Ising model on the simple cubic lattice, with J₁, J₂, J₄ and J₅

The infinite simple cubic lattice consists of the integer points (x, y, z), with metric R² = x² + y² + z². Each site has a spin σ = ±1, and H = Σ J σᵢσⱼ, counting each pair once, with couplings labelled by symmetry class.

class | R² | example | pairs per site
1 | 1 | (0,0,0) to (1,0,0) | 3
2 | 2 | (0,0,0) to (1,1,0) | 6
4 | 4 | (0,0,0) to (2,0,0) | 3
5 | 5 | (0,0,0) to (2,1,0) | 12

Bound the ground-state energy per site, E₀, for (J₁, J₂, J₄, J₅) = (−6, −4, 3, 2), (−10, −2, −1, 2), (−5, 2, −1, 1) and (10, −3, 1, −2).

With spatial averages C = ⟨σᵢσⱼ⟩, the energy per site is E = 3J₁C₁ + 6J₂C₂ + 3J₄C₄ + 12J₅C₅. An inequality that holds in every state of a small cluster can be averaged over all the cluster's symmetry images. That makes it a linear constraint on these moments in any configuration, periodic or not. Below, a, b, c, … are the values on a cluster's sites, in order, and brackets give the classes of their pairs. Each step adds a constraint that the last optimum violates, and minimizes E again. The steps were picked from a wider search, with the final certificate known.

For (−6, −4, 3, 2), E = −18C₁ − 24C₂ + 9C₄ + 24C₅. Term by term, E ≥ −75 at the moments (C₁, C₂, C₄, C₅) = (1, 1, −1, −1).
On the triangle a (0,0,0), b (1,0,0), c (2,1,0) [ab in class 1; bc in 2; ac in 5], ⟨(a−b+c)²⟩ = 3 − 2C₁ − 2C₂ + 2C₅ ≥ 1, as the sum is odd, so L₁ = 1 − C₁ − C₂ + C₅ ≥ 0. It was −2 at the last optimum; now linear programming gives E ≥ −39 at (−1, 1, −1, −1).
On the right triangle a (0,0,0), b (2,0,0), c (1,1,0) [ac, bc in 2; ab in 4], (a+b−c)² ≥ 1 gives L₂ = 1 − 2C₂ + C₄ ≥ 0. It was −2; now E ≥ −33 at (0, 0, −1, −1).
On (0,0,0), (2,0,0), (1,2,0) [ab in 4; ac, bc in 5], (a+b+c)² ≥ 1 gives L₃ = 1 + C₄ + 2C₅ ≥ 0. It was −2; now E ≥ −27 at (1, 0, −1, 0).
On (0,0,0), (1,0,0), (2,0,0) [ab, bc in 1; ac in 4], (a−b+c)² ≥ 1 gives L₄ = 1 − 2C₁ + C₄ ≥ 0. It was −2; now E ≥ −25 at (1/3, 1/3, −1/3, −1/3).
The certificate is E + 25 = 16L₁ + 4L₂ + 4L₃ + L₄, in which no term is negative. From above, a search of periodic cells suggests σ = −1 only where x + y − z ≡ 0, 1, 2 mod 6 (6-site cell). Per cell 6 of 18, 12 of 36, 12 of 18 and 48 of 72 pairs are antiparallel, which matches the optimum, so E₀ = −25.
Relative to the ordering energy (a uniformly random configuration’s energy minus this one’s), 25, the gap went 200%, 56%, 32%, 8.0%, 0, and dropping one constraint reopens it to 128% (L₁), 32% (L₂), 32% (L₃) or 8.0% (L₄). For general couplings the multipliers are 4J₅ − J₁ − 2J₂ − 2J₄ on L₁, (J₁ − 4J₂ + 2J₄ − 4J₅)/2 on L₂, (J₁ + 2J₂ + 2J₄ + 8J₅)/2 on L₃ and J₂ + J₄ − J₁ − 2J₅ on L₄. Varying J₅ alone, the proof holds for 1 ≤ J₅ ≤ 5/2. Below 1 the structure is beaten by σ = +1 everywhere, with moments (1, 1, 1, 1). Above 5/2 it is beaten by σ = −1 only where x + y + z ≡ 0 mod 2 (2-site cell, rock-salt order), with moments (−1, 1, 1, −1).

For (−10, −2, −1, 2), E = −30C₁ − 12C₂ − 3C₄ + 24C₅. With L₁ to L₄, E ≥ −45 at (1, −1, 1, −1).
On (0,0,0), (1,0,0), (0,1,0) [ab, ac in 1; bc in 2], (b+c−a)² ≥ 1 gives L₅ = 1 − 2C₁ + C₂ ≥ 0. It was −2; now E ≥ −33 at (1/3, −1/3, 1, −1).
On (0,0,0), (2,0,0), (0,1,0) [ac in 1; ab in 4; bc in 5], (b+c−a)² ≥ 1 gives L₆ = 1 − C₁ − C₄ + C₅ ≥ 0. It was −4/3; now E ≥ −27 at (1/2, 0, 0, −1/2).
On a (−1,0,0), b (0,0,0), c (1,0,0), d (0,2,0), e (0,0,1) [ab, bc, be in 1; ae, ce in 2; ac, bd in 4; ad, cd, de in 5], ⟨(a−b+c+d+e)²⟩ = 5 − 6C₁ + 4C₂ + 6C₅ ≥ 1, so L₇ = 2 − 3C₁ + 2C₂ + 3C₅ ≥ 0. It was −1; now E ≥ −129/5 at (3/5, 1/5, 1/5, −1/5).
On a (0,−1,0), b (−1,0,0), c (0,0,0), d (1,0,0), e (0,1,0), f (0,0,2) [ac, bc, cd, ce in 1; ab, ad, be, de in 2; ae, bd, cf in 4; af, bf, df, ef in 5], ⟨(a+b−2c+d+e+f)²⟩ = 9 − 16C₁ + 8C₂ + 8C₅ ≥ 1, so L₈ = 1 − 2C₁ + C₂ + C₅ ≥ 0. It was −1/5; now E ≥ −25 at (2/3, 1/3, 1/3, 0).
The certificate is E + 25 = 17L₁ + L₅ + 3L₆ + 4L₈. Take σ = −1 only where z ≡ 0, 1 mod 4 (4-site cell). Per cell 2 of 12, 8 of 24, 4 of 12 and 24 of 48 pairs are antiparallel, which matches the optimum, so E₀ = −25.
Relative to the ordering energy, 25, the gap went 80%, 32%, 8.0%, 3.2%, 0, and dropping one constraint reopens it to 32% (L₁), 8.0% (L₆) or 3.2% (L₈). Dropping just L₅ costs nothing. The simpler choice of σ = +1 everywhere has moments (1, 1, 1, 1), so the certificate's nonzero term is L₈ = 1, and it lies 4·1 = 4 above the lower bound.

For (−5, 2, −1, 1), E = −15C₁ + 12C₂ − 3C₄ + 12C₅. With L₁ to L₈, E ≥ −15 at (0, −1, 1, 0).
On (1,0,0), (0,1,0), (0,0,1) [all pairs in class 2], (a+b+c)² ≥ 1 gives L₉ = 1 + 3C₂ ≥ 0. It was −2; now E ≥ −35/3 at (2/9, −1/3, 5/9, −2/9).
On a (0,0,−1), b (0,−1,0), c (−1,0,0), d (1,0,0), e (0,1,0), f (1,1,0), g (0,0,1), k (1,0,1), l (0,1,1) [df, dk, ef, el, gk, gl in 1; ab, ac, ad, ae, bc, bd, bg, ce, cg, de, dg, eg, fk, fl, kl in 2; af, bk, cl, dl, ek, fg in a further class 3, with R² = 3; ag, be, cd in 4; ak, al, bf, bl, cf, ck in 5], ⟨(a+b+c−d−e+f−g+k+l)²⟩ = 9 − 12C₁ + 6C₂ − 6C₄ + 12C₅ ≥ 1, so L₁₀ = 4 − 6C₁ + 3C₂ − 3C₄ + 6C₅ ≥ 0. It was −4/3; now E ≥ −31/3 at (2/9, −1/3, 1/9, −2/9).
On a (0,0,−1), b (0,−1,0), c (−1,0,0), d (0,0,0), e (1,0,0), f (0,1,0), g (1,1,0), k (0,0,1), l (1,0,1), m (0,1,1), add these lines, whose means follow the arrows:
  −(ad + bd + cd + de + df + dk + eg + el + fg + fm + kl + km) → −12C₁
  2(gl + gm + lm) + ab + ac + bc + ef + ek + fk → 12C₂
  al + am + bg + bm + cg + cl → 6C₅
  ag + bl + cm − (em + fl + gk) → 0, in class 3
Over 2¹⁰ states the least sum is −6, so L₁₁ = 1 − 2C₁ + 2C₂ + C₅ ≥ 0. It was −1/3; now E ≥ −28/3 at (−1/9, −1/3, 1/9, −5/9).
On (0,0,0), (2,1,0), (1,2,0) [bc in 2; ab, ac in 5], (a+b+c)² ≥ 1 gives L₁₂ = 1 + C₂ + 2C₅ ≥ 0. It was −4/9; now E ≥ −64/7 at (1/7, −1/7, 1/21, −3/7).
On a (1,0,−1), b (1,−1,0), c (0,0,0), d (1,0,0), e (2,0,0), f (0,1,0), g (1,1,0), k (2,1,0), l (0,0,1), m (1,0,1), o (2,0,1), p (0,1,1), r (1,1,1), add:
  −(de + dg + dm + gk + gr + mo + mr) − 2(cf + cl + fp + lp) − 3(ad + bd + cd + ek + eo) → −30C₁
  6ko + 5cp + 3(ab + ac + bc) + 2fl + dr + eg + em + gm + kr + or − 2(dk + do) → 24C₂
  −2(ce + fk + lo) → −6C₄
  5(ck + co + kp + op) + 3(ao + bk) + 2(ef + el) → 30C₅
  3(ak + bo) − (er + go + km) − 3dp → 0, in class 3
  3(ap + bp) − 2(ep + fo + kl) → 0, in a further class 6, with R² = 6
Over 2¹³ states the least sum is −18, so L₁₃ = 3 − 5C₁ + 4C₂ − C₄ + 5C₅ ≥ 0. It was −10/21; now E ≥ −26/3 at (4/9, 0, 2/9, −1/9).
The certificate is E + 26/3 = (2/3)L₁₀ + 3L₁₁ + L₁₃. Take σ = −1 only where 8y + 3z ≡ 0, 1, 2, 3, 4, 7, 8, 9, 10, 11, 17, 18 mod 24 (24-site cell). Per cell 22 of 72, 80 of 144, 20 of 72 and 144 of 288 pairs are antiparallel, and the moments are (7/18, −1/9, 4/9, 0), so −26/3 ≤ E₀ ≤ −17/2. The gap, 1/6, comes from L₁₃ = 1/6. The search did not close it.
Relative to the ordering energy, 17/2, the gap went 76%, 37%, 22%, 9.8%, 7.6%, 2.0%, and dropping one constraint widens it to 5.9% (L₁₀), 9.8% (L₁₁) or 7.6% (L₁₃). The simpler choice of σ = −1 only where 3y − z ≡ 0, 1, 3, 4, 7 mod 10 (10-site cell) has moments (7/15, 1/15, 1/5, −2/15), so the certificate's nonzero terms are L₁₁ = 1/15 and L₁₃ = 1/15, and it lies 3·(1/15) + 1/15 = 4/15 above the lower bound.

For (10, −3, 1, −2), E = 30C₁ − 18C₂ + 3C₄ − 24C₅. With L₁ to L₁₃, E ≥ −69 at (−1, 1, 1, 1).
On the sites of L₁, (a+b−c)² ≥ 1 gives L₁₄ = 1 + C₁ − C₂ − C₅ ≥ 0. It was −2; now E ≥ −35 at (−1, −1/3, −1, 1/3).
On the sites of L₄, (a+b+c)² ≥ 1 gives L₁₅ = 1 + 2C₁ + C₄ ≥ 0. It was −2; now E ≥ −29 at (−1, −1/3, 1, 1/3).
On the sites of L₆, (a−b+c)² ≥ 1 gives L₁₆ = 1 + C₁ − C₄ − C₅ ≥ 0. It was −4/3, but (−1/3, −1/3, −1/3, 1) still reaches −29.
On the sites of L₃, (a+b−c)² ≥ 1 gives L₁₇ = 1 + C₄ − 2C₅ ≥ 0. It was −4/3; now E ≥ −27 at (−1/2, 0, 0, 1/2).
On the sites of L₇, ⟨(a+b+c−d+e)²⟩ = 5 + 6C₁ + 4C₂ − 6C₅ ≥ 1, so L₁₈ = 2 + 3C₁ + 2C₂ − 3C₅ ≥ 0. It was −1; now E ≥ −129/5 at (−3/5, 1/5, 1/5, 1/5).
On a (0,0,−1), b (1,0,−1), c (0,1,−1), d (1,1,−1), e (0,0,0), f (1,0,0), g (2,0,0), k (0,1,0), l (1,1,0), m (2,1,0), o (0,2,0), p (1,2,0), r (0,0,1), s (1,0,1), t (0,1,1), u (1,1,1), add:
  3(bf + ck + fg + fs + ko + kt + lm + lp) + 2(ae + dl + er + lu) + ab + ac + gm + op + rs + rt − 2(fl + kl) → 34C₁
  2(bc + st) + bg + co + fm + gs + kp + ot − (af + ak + df + dk + fr + fu + kr + ku) − 2(el + gl + lo + mp) − 4(bl + cl + fk + ls + lt) → −26C₂
  bs + ct − 2(fp + km) → −2C₄
  −(ag + ao + em + ep + gr + or) − 2(as + at + bp + br + bu + cm + cr + cu + ds + dt + fo + gk + gp + mo + mt + ps) → −38C₅
Over 2¹⁶ states the least sum is −32, so L₁₉ = 16 + 17C₁ − 13C₂ − C₄ − 19C₅ ≥ 0. It was −4/5; now E ≥ −25 at (−2/3, 1/3, 1/3, 0).
The certificate is E + 25 = 5L₁₄ + 4L₁₅ + L₁₉. Take σ = −1 only where x + y − z ≡ 0 mod 3 (3-site cell). Per cell 6 of 9, 6 of 18, 6 of 9 and 12 of 36 pairs are antiparallel, and the moments are (−1/3, 1/3, −1/3, 1/3), so E₀ = −25.
Relative to the ordering energy, 25, the gap went 176%, 40%, 16%, 16%, 8.0%, 3.2%, 0, and dropping one constraint reopens it to 3.2% (L₁₄), 22% (L₁₅) or 3.2% (L₁₉). The simpler choice of σ = −1 only where x + y + z ≡ 0 mod 2 (2-site cell, rock-salt order) has moments (−1, 1, 1, −1), so the certificate's nonzero term is L₁₉ = 4, and it lies 4 above the lower bound.

The searches whose results were kept took 4 s.